# Selected configuration interaction with a rigorous bound on everything left out: two N–H σ bonds of the cation [NH3+]CF with its N–H6 bond stretched to 1.25 Å

The cation CH₅FN⁺ (SMILES [NH3+]CF), with its N–H6 bond stretched from 1.03 to 1.25 Å. Bond lengths in Å: N–H5 1.03. We keep 4 electrons in 4 localized RHF/6-31G orbitals, and freeze the other 22. Filled in the mean field: 1 = σ(N–H5), 2 = σ(N–H6). Empty: 3 = σ*(N–H6), 4 = σ*(N–H5). The exchange integrals (pq|pq) listed below are rounded up, to keep the repulsion positive.

H = Σ h_pq E_pq + ½ Σ (pq|rs) (E_pq E_rs − δ_qr E_ps), where E_pq = a†_p↑ a_q↑ + a†_p↓ a_q↓. It is defined by these rounded integrals, in units of 5 millihartree, with h_pq = h_qp and (pq|rs) = (qp|rs) = (rs|pq). Any others are zero.
h11 = −569, h22 = −527, h33 = −366, h44 = −353, h12 = −35, h13 = −9, h14 = −53, h23 = −61, h24 = −8, h34 = −5
(11|11) = 153, (11|22) = 98, (11|33) = 85, (11|44) = 134, (22|22) = 136, (22|33) = 122, (22|44) = 87, (33|33) = 126, (33|44) = 77, (44|44) = 133
(12|12) = 6, (13|13) = 4, (14|14) = 34, (23|23) = 34, (24|24) = 4, (34|34) = 3
(11|12) = 4, (11|13) = 1, (11|14) = 11, (11|23) = 26, (11|24) = 5, (22|12) = 6, (22|13) = 5, (22|14) = 23, (22|23) = 12, (22|24) = 1, (33|12) = 4, (33|13) = 4, (33|14) = 19, (33|23) = −5, (44|12) = 2, (44|14) = −3, (44|23) = 23, (44|24) = 4
(12|13) = 4, (12|14) = 2, (12|23) = 1, (12|24) = 4, (12|34) = 3, (13|14) = 1, (13|23) = −1, (13|24) = 3, (13|34) = 3, (14|23) = 12, (14|24) = −2, (14|34) = −1, (23|34) = −1, (24|34) = 3

Proved bounds are rounded outwards, and the gaps between them come from the printed numbers. Means, estimates and other approximate numbers below are rounded one at a time, so a list of them can miss its exact total in the last digit, and one that shows as zero may just be small.

Let E be the lowest energy of 4 electrons with total spin 0. Diagonalizing H among a few configurations gives an upper bound, and second-order perturbation theory estimates what the others add. The aim is to turn that estimate into a lower bound, without using any matrix element between two of the others. Write n1 = E_11, T12 = E_12 + E_21 and so on.

## A cheap bound that depends only on the occupations

Let δn = n − (2, 2, 0, 0), and let X_pq be δn_p for p = q and T_pq for p < q. Let W = ½ Σ (pq|rs) X_pq X_rs, summed over p ≤ q and r ≤ s. Then H − W is a one-electron operator, which is h plus the mean field's Hartree potential, less its Hartree energy and the self-interaction ½ Σ (pr|rq) E_pq:
H − W = −1599 − 165.5 δn1 − 149 δn2 − 35.5 δn3 + 2 δn4 − 18.5 T12 + 0.5 T13 + 7.5 T14 + 8 T23 + T24 − 5.5 T34
Completing the square on each T in W leaves a screened repulsion between the δn alone. Rounded, with its diagonal lowered until an exact Cholesky factorization shows that W − W′ is a sum of squares, it is
W′ = 49.5 δn1² + 49.5 δn2² + 50 δn3² + 48.5 δn4² + 75 δn1 δn2 + 78 δn1 δn3 + 96 δn1 δn4 + 98 δn2 δn3 + 77 δn2 δn4 + 82 δn3 δn4
Squaring a_p ± a_q and its adjoint shows that ±T_pq is at most n_p + n_q, at most 4 − n_p − n_q, and so at most 2. Bound each T in H − W by the first of these if the mean field puts fewer than two electrons in p and q, by the second if it puts more, and otherwise by 2. Then H ≥ M, where
M = −1633 − 147 δn1 − 130.5 δn2 − 41 δn3 − 3.5 δn4 + W′

From here on, write the occupations in a row, and measure energies from that of the mean-field determinant 2200, which is −1523. M is −110 there, so it is a poor bound by itself. But it is positive for most occupations, and only two of the 19 ways to occupy the orbitals with this spin have M ≤ 0:
2200: −110, 2110: −19

## Completing the square on the coupling

Let P project on some chosen occupations, with all their spin couplings, and Q on the rest. Take an energy L below the M of all the rest, and let D = Q (M − L) Q and C = Q H P. Then
H − L = (D + C)† D⁻¹ (D + C) + Q (H − M) Q + [P (H − L) P − C† D⁻¹ C].
The first two terms are nonnegative, so E ≥ L whenever the small matrix in brackets is. That matrix is second-order perturbation theory, with M in its denominators in place of the true energies. In each round below, the matrix in brackets was checked to be positive in exact arithmetic, and the upper bound, which is the lowest eigenvalue of PHP rounded up, was checked too. We stop if the two bounds differ by less than 1 millihartree plus 12% of the upper bound's size. Start with P as the occupations just listed.

## Round 1

P has two states. The upper bound is −0.01, and the highest L that works is −21.42. The lowest eigenvector x of the matrix in brackets has its main weights of about 1.00 on 2200.
For the main occupations outside P, the table shows the length v of the part of Hx that has them, the mean energy H̄ of that part, and how much it lowers the energy of x in perturbation theory and in the bound. The table has up to ten of them, those for which its last column is largest.

| occupations | v | H̄ | M | v²/(H̄ − L) | v²/(M − L) |
| --- | --- | --- | --- | --- | --- |
| 2101 | 1.73 | 173.0 | 38 | 0.02 | 0.05 |
| 2020 | 35.29 | 264.0 | 75 | 4.36 | 12.92 |
| 2002 | 3.77 | 433.0 | 228 | 0.03 | 0.06 |
| 1201 | 1.10 | 211.0 | 35.5 | 0.01 | 0.02 |
| 1120 | 1.36 | 301.0 | 107.5 | 0.01 | 0.01 |
| 1111 | 21.87 | 364.0 | 128.5 | 1.24 | 3.19 |
| 1102 | 2.77 | 362.0 | 182.5 | 0.02 | 0.04 |
| 0220 | 4.29 | 419.0 | 188 | 0.04 | 0.09 |
| 0211 | 1.52 | 346.0 | 170 | 0.01 | 0.01 |
| 0202 | 33.95 | 372.0 | 185 | 2.93 | 5.58 |

Summed over everything outside P, with unrounded values, the energy of x is lowered by about 8.67 in perturbation theory and by 21.99 in the bound.
In the table, the difference is largest for 2020, 1111 and 0202, so move those into P.

## Round 2

P has six states. The upper bound is −8.18, and the highest L that works is −9.15. The lowest eigenvector x of the matrix in brackets has its main weights of about 0.97 on 2200 and 0.02 on 2020.

Summed over everything outside P, with unrounded values, the energy of x is lowered by about 0.41 in perturbation theory and by 1.04 in the bound.
The two bounds are now close, so stop here.

## Result

So −1532.15 ≤ E ≤ −1531.18 is proved for this Hamiltonian. The window is 0.97 wide (about 4.9 millihartree), against the 8.18 by which the upper bound lies below the mean-field determinant. Diagonalizing in floating point gives E ≈ −1531.55, which isn't part of the proof.

# The same method for 7 electrons in 7 orbitals of MnCO with its Mn–C bond stretched to 2.25 Å

MnCO, with its Mn–C bond stretched from 1.91 to 2.25 Å. It lies along z. Bond lengths in Å: C–O 1.15. We keep 7 electrons in 7 localized ROHF/def2-SVP orbitals of the sextet, and freeze the other 32. Filled in the mean field: 1 = πy(C–O). Half filled: 2 = dyz(Mn), 3 = dxz(Mn), 4 = dxy(Mn), 5 = dx²−y²(Mn), 6 = dz²(Mn). Empty: 7 = πy*(C–O). The exchange integrals (pq|pq) listed below are rounded up, to keep the repulsion positive.

H = Σ h_pq E_pq + ½ Σ (pq|rs) (E_pq E_rs − δ_qr E_ps), where E_pq = a†_p↑ a_q↑ + a†_p↓ a_q↓. It is defined by these rounded integrals, in units of 5 millihartree, with h_pq = h_qp and (pq|rs) = (qp|rs) = (rs|pq). Any others are zero.
h11 = −439, h22 = −812, h33 = −812, h44 = −814, h55 = −814, h66 = −808, h77 = −373, h12 = −5, h17 = −7, h27 = 25
(11|11) = 129, (11|22) = 35, (11|33) = 35, (11|44) = 34, (11|55) = 34, (11|66) = 35, (11|77) = 105, (22|22) = 173, (22|33) = 159, (22|44) = 160, (22|55) = 160, (22|66) = 163, (22|77) = 44, (33|33) = 173, (33|44) = 160, (33|55) = 160, (33|66) = 163, (33|77) = 44, (44|44) = 175, (44|55) = 167, (44|66) = 158, (44|77) = 42, (55|55) = 175, (55|66) = 158, (55|77) = 42, (66|66) = 172, (66|77) = 44, (77|77) = 114
(12|12) = 1, (17|17) = 29, (23|23) = 7, (24|24) = 7, (25|25) = 7, (26|26) = 5, (27|27) = 1, (34|34) = 7, (35|35) = 7, (36|36) = 5, (45|45) = 4, (46|46) = 8, (56|56) = 8
(11|12) = −2, (11|17) = −23, (11|27) = 4, (22|12) = 2, (22|17) = 6, (22|27) = −9, (22|56) = 3, (33|12) = 1, (33|17) = 6, (33|27) = −8, (33|56) = −3, (44|12) = 1, (44|17) = 6, (44|27) = −8, (55|12) = 1, (55|17) = 6, (55|27) = −8, (66|12) = 1, (66|17) = 6, (66|27) = −8, (77|12) = −1, (77|17) = 4, (77|27) = 3
(12|17) = 2, (23|46) = −3, (24|35) = 3, (24|36) = 2, (25|26) = −2, (25|34) = −3, (26|34) = 2, (35|36) = 2

Let E be the lowest energy of 7 electrons with total spin 5/2.

## A cheap bound that depends only on the occupations

Let δn = n − (2, 1, 1, 1, 1, 1, 0), and let X_pq be δn_p for p = q and T_pq for p < q. Let W = ½ Σ (pq|rs) X_pq X_rs, summed over p ≤ q and r ≤ s. Then H − W is a one-electron operator, which is h plus the mean field's Hartree potential, less its Hartree energy and the self-interaction ½ Σ (pr|rq) E_pq:
H − W = −2951 − 87.5 δn1 − 27.5 δn2 − 26.5 δn3 − 26.5 δn4 − 26.5 δn5 − 23 δn6 − 19 δn7 − 3 T12 − 13.5 T17 − 6 T27
Completing the square on each T in W leaves a screened repulsion between the δn alone. Rounded, with its diagonal lowered until an exact Cholesky factorization shows that W − W′ is a sum of squares, it is
W′ = 46.5 δn1² + 42.5 δn2² + 52 δn3² + 53.5 δn4² + 53.5 δn5² + 52 δn6² + 50.5 δn7² + 77 δn1 δn2 + 72 δn1 δn3 + 71 δn1 δn4 + 71 δn1 δn5 + 72 δn1 δn6 + 96 δn1 δn7 + 86 δn2 δn3 + 86 δn2 δn4 + 86 δn2 δn5 + 89 δn2 δn6 + 73 δn2 δn7 + 94 δn3 δn4 + 94 δn3 δn5 + 97 δn3 δn6 + 68 δn3 δn7 + 101 δn4 δn5 + 92 δn4 δn6 + 66 δn4 δn7 + 92 δn5 δn6 + 66 δn5 δn7 + 68 δn6 δn7
Squaring a_p ± a_q and its adjoint shows that ±T_pq is at most n_p + n_q, at most 4 − n_p − n_q, and so at most 2. Bound each T in H − W by the first of these if the mean field puts fewer than two electrons in p and q, by the second if it puts more, and otherwise by 2. Then H ≥ M, where
M = −2987 − 84.5 δn1 − 30.5 δn2 − 26.5 δn3 − 26.5 δn4 − 26.5 δn5 − 23 δn6 − 25 δn7 + W′

From here on, write the occupations in a row, and measure energies from that of the mean-field determinant 2111110, which is −2921. M is −66 there, so it is a poor bound by itself. But it is positive for most occupations, and only eleven of the 43 ways to occupy the orbitals with this spin have M ≤ 0:
2111110: −66, 2111101: −33.5, 2111011: −26.5, 2110111: −26.5, 2101111: −30, 2011111: −40.5, 1211110: 0, 1211101: −7.5, 1201111: −1, 1121101: −2, 1111111: −5.5

## Completing the square on the coupling

In each round below, the matrix in brackets was checked to be positive in exact arithmetic, and the upper bound, which is the lowest eigenvalue of PHP rounded up, was checked too. Start with P as the occupations just listed.

## Round 1

P has 16 states. The upper bound is −0.01, and the highest L that works is −14.18. The lowest eigenvector x of the matrix in brackets has its main weights of about 0.98 on 2111110 and 0.02 on 1111111.

| occupations | v | H̄ | M | v²/(H̄ − L) | v²/(M − L) |
| --- | --- | --- | --- | --- | --- |
| 1111201 | 0.00 | 92.0 | 3.5 | 0.00 | 0.00 |
| 1111021 | 0.00 | 101.0 | 12.5 | 0.00 | 0.00 |
| 1011112 | 0.39 | 192.0 | 29 | 0.00 | 0.00 |
| 0211111 | 2.46 | 293.0 | 53.5 | 0.02 | 0.09 |
| 0111112 | 34.21 | 203.0 | 57 | 5.39 | 16.44 |

Summed over everything outside P, with unrounded values, the energy of x is lowered by about 5.41 in perturbation theory and by 16.53 in the bound.
In the table, the difference is largest for 0111112, so move that into P.

## Round 2

P has 17 states. The upper bound is −4.32, and the highest L that works is −4.66. The lowest eigenvector x of the matrix in brackets has its main weights of about 0.97 on 2111110 and 0.02 on 0111112.

Summed over everything outside P, with unrounded values, the energy of x is lowered by about 0.07 in perturbation theory and by 0.36 in the bound.
The two bounds are now close, so stop here.

## Result

So −2925.66 ≤ E ≤ −2925.32 is proved for this Hamiltonian. The window is 0.34 wide (about 1.7 millihartree), against the 4.32 by which the upper bound lies below the mean-field determinant. Diagonalizing in floating point gives E ≈ −2925.39, which isn't part of the proof.

# The same method for 7 electrons in 7 orbitals of MnCO with its Mn–C bond stretched to 3.25 Å

MnCO, with its Mn–C bond stretched from 1.91 to 3.25 Å. It lies along z. Bond lengths in Å: C–O 1.15. We keep 7 electrons in 7 localized ROHF/def2-SVP orbitals of the sextet, and freeze the other 32. Filled in the mean field: 1 = πy(C–O). Half filled: 2 = dyz(Mn), 3 = dxz(Mn), 4 = dxy(Mn), 5 = dx²−y²(Mn), 6 = dz²(Mn). Empty: 7 = πy*(C–O). The exchange integrals (pq|pq) listed below are rounded up, to keep the repulsion positive.

H = Σ h_pq E_pq + ½ Σ (pq|rs) (E_pq E_rs − δ_qr E_ps), where E_pq = a†_p↑ a_q↑ + a†_p↓ a_q↓. It is defined by these rounded integrals, in units of 5 millihartree, with h_pq = h_qp and (pq|rs) = (qp|rs) = (rs|pq). Any others are zero.
h11 = −387, h22 = −800, h33 = −800, h44 = −800, h55 = −800, h66 = −800, h77 = −298, h17 = 6, h27 = 4
(11|11) = 129, (11|22) = 26, (11|33) = 26, (11|44) = 26, (11|55) = 26, (11|66) = 26, (11|77) = 104, (22|22) = 175, (22|33) = 161, (22|44) = 161, (22|55) = 161, (22|66) = 165, (22|77) = 31, (33|33) = 175, (33|44) = 161, (33|55) = 161, (33|66) = 165, (33|77) = 31, (44|44) = 175, (44|55) = 167, (44|66) = 159, (44|77) = 30, (55|55) = 175, (55|66) = 159, (55|77) = 30, (66|66) = 175, (66|77) = 31, (77|77) = 114
(17|17) = 28, (23|23) = 7, (24|24) = 7, (25|25) = 7, (26|26) = 5, (27|27) = 1, (34|34) = 7, (35|35) = 7, (36|36) = 5, (45|45) = 4, (46|46) = 8, (56|56) = 8
(11|17) = −23, (22|17) = 3, (22|27) = −1, (22|56) = 4, (33|17) = 3, (33|27) = −1, (33|56) = −4, (44|17) = 3, (44|27) = −1, (55|17) = 3, (55|27) = −1, (66|17) = 3, (66|27) = −1, (77|17) = 5
(23|46) = −4, (24|35) = 3, (24|36) = 2, (25|26) = −2, (25|34) = −3, (26|34) = 2, (35|36) = 2

Let E be the lowest energy of 7 electrons with total spin 5/2.

## A cheap bound that depends only on the occupations

Let δn = n − (2, 1, 1, 1, 1, 1, 0), and let X_pq be δn_p for p = q and T_pq for p < q. Let W = ½ Σ (pq|rs) X_pq X_rs, summed over p ≤ q and r ≤ s. Then H − W is a one-electron operator, which is h plus the mean field's Hartree potential, less its Hartree energy and the self-interaction ½ Σ (pr|rq) E_pq:
H − W = −2858.5 − 77.5 δn1 − 26 δn2 − 25.5 δn3 − 25.5 δn4 − 25.5 δn5 − 25.5 δn6 − 8.5 δn7 − 16 T17 − 0.5 T27
Completing the square on each T in W leaves a screened repulsion between the δn alone. Rounded, with its diagonal lowered until an exact Cholesky factorization shows that W − W′ is a sum of squares, it is
W′ = 53.5 δn1² + 84.5 δn2² + 84.5 δn3² + 85.5 δn4² + 85.5 δn5² + 85.5 δn6² + 55 δn7² + 28 δn1 δn2 + 28 δn1 δn3 + 28 δn1 δn4 + 28 δn1 δn5 + 28 δn1 δn6 + 108 δn1 δn7 + 162 δn2 δn3 + 160 δn2 δn4 + 160 δn2 δn5 + 164 δn2 δn6 + 30 δn2 δn7 + 160 δn3 δn4 + 160 δn3 δn5 + 164 δn3 δn6 + 30 δn3 δn7 + 166 δn4 δn5 + 158 δn4 δn6 + 29 δn4 δn7 + 158 δn5 δn6 + 29 δn5 δn7 + 30 δn6 δn7
Squaring a_p ± a_q and its adjoint shows that ±T_pq is at most n_p + n_q, at most 4 − n_p − n_q, and so at most 2. Bound each T in H − W by the first of these if the mean field puts fewer than two electrons in p and q, by the second if it puts more, and otherwise by 2. Then H ≥ M, where
M = −2891 − 77.5 δn1 − 26.5 δn2 − 25.5 δn3 − 25.5 δn4 − 25.5 δn5 − 25.5 δn6 − 9 δn7 + W′

From here on, write the occupations in a row, and measure energies from that of the mean-field determinant 2111110, which is −2830. M is −61 there, so it is a poor bound by itself. But it is positive for most occupations, and only one of the 43 ways to occupy the orbitals with this spin has M ≤ 0:
2111110: −61

## Completing the square on the coupling

In each round below, the matrix in brackets was checked to be positive in exact arithmetic, and the upper bound, which is the lowest eigenvalue of PHP rounded up, was checked too. Start with P as the occupations just listed.

## Round 1

P has one state. The upper bound is 0.00, and the highest L that works is −9.43. The lowest eigenvector x of the matrix in brackets has its main weights of about 1.00 on 2111110.

| occupations | v | H̄ | M | v²/(H̄ − L) | v²/(M − L) |
| --- | --- | --- | --- | --- | --- |
| 1111111 | 2.83 | 114.5 | 8 | 0.06 | 0.46 |
| 0111112 | 28.00 | 208.0 | 78 | 3.61 | 8.97 |

Summed over everything outside P, with unrounded values, the energy of x is lowered by about 3.67 in perturbation theory and by 9.43 in the bound.
In the table, the difference is largest for 0111112, so move that into P.

## Round 2

P has two states. The upper bound is −3.70, and the highest L that works is −8.97. The lowest eigenvector x of the matrix in brackets has its main weights of about 0.94 on 2111110 and 0.06 on 0111112.

| occupations | v | H̄ | M | v²/(H̄ − L) | v²/(M − L) |
| --- | --- | --- | --- | --- | --- |
| 1111111 | 11.62 | 114.5 | 8 | 1.09 | 7.96 |
| 0211111 | 0.24 | 293.0 | 170 | 0.00 | 0.00 |

Summed over everything outside P, with unrounded values, the energy of x is lowered by about 1.09 in perturbation theory and by 7.95 in the bound.
In the table, the difference is largest for 1111111, so move that into P.

## Round 3

P has eight states. The upper bound is −4.21, and the highest L that works is −4.22. The lowest eigenvector x of the matrix in brackets has its main weights of about 0.98 on 2111110 and 0.02 on 0111112.

Summed over everything outside P, with unrounded values, the energy of x is lowered by about 0.00 in perturbation theory and by 0.00 in the bound.
The two bounds are now close, so stop here.

## Result

So −2834.22 ≤ E ≤ −2834.21 is proved for this Hamiltonian. The window is 0.01 wide (about 0.050 millihartree), against the 4.21 by which the upper bound lies below the mean-field determinant. Diagonalizing in floating point gives E ≈ −2834.22, which isn't part of the proof.

# The same method for 7 electrons in 7 orbitals of MnCO with its Mn–C bond stretched to 4.80 Å

MnCO, with its Mn–C bond stretched from 1.91 to 4.80 Å. It lies along z. Bond lengths in Å: C–O 1.15. We keep 7 electrons in 7 localized ROHF/def2-SVP orbitals of the sextet, and freeze the other 32. Filled in the mean field: 1 = πy(C–O). Half filled: 2 = dyz(Mn), 3 = dxz(Mn), 4 = dxy(Mn), 5 = dx²−y²(Mn), 6 = dz²(Mn). Empty: 7 = πy*(C–O). The exchange integrals (pq|pq) listed below are rounded up, to keep the repulsion positive.

H = Σ h_pq E_pq + ½ Σ (pq|rs) (E_pq E_rs − δ_qr E_ps), where E_pq = a†_p↑ a_q↑ + a†_p↓ a_q↓. It is defined by these rounded integrals, in units of 5 millihartree, with h_pq = h_qp and (pq|rs) = (qp|rs) = (rs|pq). Any others are zero.
h11 = −350, h22 = −788, h33 = −788, h44 = −788, h55 = −788, h66 = −788, h77 = −248, h17 = 14
(11|11) = 130, (11|22) = 19, (11|33) = 19, (11|44) = 19, (11|55) = 19, (11|66) = 19, (11|77) = 104, (22|22) = 175, (22|33) = 161, (22|44) = 161, (22|55) = 161, (22|66) = 165, (22|77) = 21, (33|33) = 175, (33|44) = 161, (33|55) = 161, (33|66) = 165, (33|77) = 21, (44|44) = 175, (44|55) = 167, (44|66) = 159, (44|77) = 21, (55|55) = 175, (55|66) = 159, (55|77) = 21, (66|66) = 175, (66|77) = 21, (77|77) = 114
(17|17) = 28, (23|23) = 7, (24|24) = 7, (25|25) = 7, (26|26) = 5, (34|34) = 7, (35|35) = 7, (36|36) = 5, (45|45) = 4, (46|46) = 8, (56|56) = 8
(11|17) = −23, (22|17) = 2, (22|56) = 4, (33|17) = 2, (33|56) = −4, (44|17) = 2, (55|17) = 2, (66|17) = 2, (77|17) = 5
(23|46) = −4, (24|35) = 3, (24|36) = 2, (25|26) = −2, (25|34) = −3, (26|34) = 2, (35|36) = 2

Let E be the lowest energy of 7 electrons with total spin 5/2.

## A cheap bound that depends only on the occupations

Let δn = n − (2, 1, 1, 1, 1, 1, 0), and let X_pq be δn_p for p = q and T_pq for p < q. Let W = ½ Σ (pq|rs) X_pq X_rs, summed over p ≤ q and r ≤ s. Then H − W is a one-electron operator, which is h plus the mean field's Hartree potential, less its Hartree energy and the self-interaction ½ Σ (pr|rq) E_pq:
H − W = −2793 − 74 δn1 − 27.5 δn2 − 27.5 δn3 − 27.5 δn4 − 27.5 δn5 − 27.5 δn6 − 6 δn7 − 13 T17
Completing the square on each T in W leaves a screened repulsion between the δn alone. Rounded, with its diagonal lowered until an exact Cholesky factorization shows that W − W′ is a sum of squares, it is
W′ = 54.5 δn1² + 85.5 δn2² + 85.5 δn3² + 86.5 δn4² + 86.5 δn5² + 86.5 δn6² + 55.5 δn7² + 21 δn1 δn2 + 21 δn1 δn3 + 21 δn1 δn4 + 21 δn1 δn5 + 21 δn1 δn6 + 108 δn1 δn7 + 163 δn2 δn3 + 161 δn2 δn4 + 161 δn2 δn5 + 165 δn2 δn6 + 21 δn2 δn7 + 161 δn3 δn4 + 161 δn3 δn5 + 165 δn3 δn6 + 21 δn3 δn7 + 167 δn4 δn5 + 159 δn4 δn6 + 21 δn4 δn7 + 159 δn5 δn6 + 21 δn5 δn7 + 21 δn6 δn7
Squaring a_p ± a_q and its adjoint shows that ±T_pq is at most n_p + n_q, at most 4 − n_p − n_q, and so at most 2. Bound each T in H − W by the first of these if the mean field puts fewer than two electrons in p and q, by the second if it puts more, and otherwise by 2. Then H ≥ M, where
M = −2819 − 74 δn1 − 27.5 δn2 − 27.5 δn3 − 27.5 δn4 − 27.5 δn5 − 27.5 δn6 − 6 δn7 + W′

From here on, write the occupations in a row, and measure energies from that of the mean-field determinant 2111110, which is −2765. M is −54 there, so it is a poor bound by itself. But it is positive for most occupations, and only one of the 43 ways to occupy the orbitals with this spin has M ≤ 0:
2111110: −54

## Completing the square on the coupling

In each round below, the matrix in brackets was checked to be positive in exact arithmetic, and the upper bound, which is the lowest eigenvalue of PHP rounded up, was checked too. Start with P as the occupations just listed.

## Round 1

P has one state. The upper bound is 0.00, and the highest L that works is −8.08. The lowest eigenvector x of the matrix in brackets has its main weights of about 1.00 on 2111110.

| occupations | v | H̄ | M | v²/(H̄ − L) | v²/(M − L) |
| --- | --- | --- | --- | --- | --- |
| 1111111 | 1.41 | 114.0 | 16 | 0.02 | 0.08 |
| 0111112 | 28.00 | 208.0 | 90 | 3.63 | 7.99 |

Summed over everything outside P, with unrounded values, the energy of x is lowered by about 3.64 in perturbation theory and by 8.08 in the bound.
In the table, the difference is largest for 0111112, so move that into P.

## Round 2

P has two states. The upper bound is −3.70, and the highest L that works is −4.91. The lowest eigenvector x of the matrix in brackets has its main weights of about 0.97 on 2111110 and 0.03 on 0111112.

| occupations | v | H̄ | M | v²/(H̄ − L) | v²/(M − L) |
| --- | --- | --- | --- | --- | --- |
| 1111111 | 6.28 | 114.0 | 16 | 0.33 | 1.89 |

Summed over everything outside P, with unrounded values, the energy of x is lowered by about 0.33 in perturbation theory and by 1.89 in the bound.
In the table, the difference is largest for 1111111, so move that into P.

## Round 3

P has eight states. The upper bound is −3.84, and the highest L that works is −3.85. The lowest eigenvector x of the matrix in brackets has its main weights of about 0.98 on 2111110 and 0.02 on 0111112.

Summed over everything outside P, with unrounded values, the energy of x is lowered by about 0.00 in perturbation theory and by 0.00 in the bound.
The two bounds are now close, so stop here.

## Result

So −2768.85 ≤ E ≤ −2768.84 is proved for this Hamiltonian. The window is 0.01 wide (about 0.050 millihartree), against the 3.84 by which the upper bound lies below the mean-field determinant. Diagonalizing in floating point gives E ≈ −2768.85, which isn't part of the proof.